One hole at infinite repulsion on a graph of six sites and six bonds

Five electrons, at most one to a site, move with the hopping T for each spin, whose one-particle matrix is also called T. For this Hamiltonian H, enclose the lowest eigenvalue E₀, and compare it with the fully polarized states, for
  (a) T = (c₁†c₂ + 2c₂†c₃ + c₃†c₄ + c₃†c₅ + c₃†c₆ + c₅†c₆ + h.c.)
  (b) T = (3c₁†c₂ + c₂†c₃ + c₃†c₄ + 3c₃†c₅ + 2c₃†c₆ + 3c₅†c₆ + h.c.)

Bounds are rounded outwards (lower ones down, upper ones up). Percentages come from the rounded numbers as printed.

(a) Split a state by the hole's site. Each hop maps one part unitarily onto another, so by Cauchy–Schwarz the energy is at least that of one particle whose amplitudes are the parts' norms, with every hopping negative (Nagaoka). For a positive vector, the least ratio of image to vector bounds that matrix from below. The negative hoppings map (7, 18, 23, 8, 12, 12) to (−18, −53, −68, −23, −35, −35), so E₀ ≥ −68/23 ≥ −2.9566.

Among polarized electrons the hole moves with −T. Here −T already has only negative hoppings, so a polarized state is a ground state. The amplitudes (2, 6, 8, 3, 4, 4) go to (−6, −18, −23, −8, −12, −12), and ⟨H⟩ = −424/145 ≤ −2.9241.

Hence −2.9566 ≤ E₀ ≤ −2.9241, a gap of 1.1% of the trial energy's depth below the spectrum's mean (at 0). Numerically (uncertified) E₀ ≈ −2.9269, so the lower bound has 91% of the slack.

(b) The negative hoppings map (3, 5, 18, 4, 19, 17) to (−15, −27, −100, −18, −105, −93), so E₀ ≥ −50/9 ≥ −5.5556.

Here −T already has only negative hoppings, so a polarized state is a ground state. The amplitudes (1, 2, 7, 1, 7, 6) go to (−6, −10, −36, −7, −39, −35), and ⟨H⟩ = −768/140 = −192/35 ≤ −5.4857.

Hence −5.5556 ≤ E₀ ≤ −5.4857, a gap of 1.3% of the trial energy's depth below the spectrum's mean (at 0). Numerically E₀ ≈ −5.4998, so the lower bound has 80% of the slack.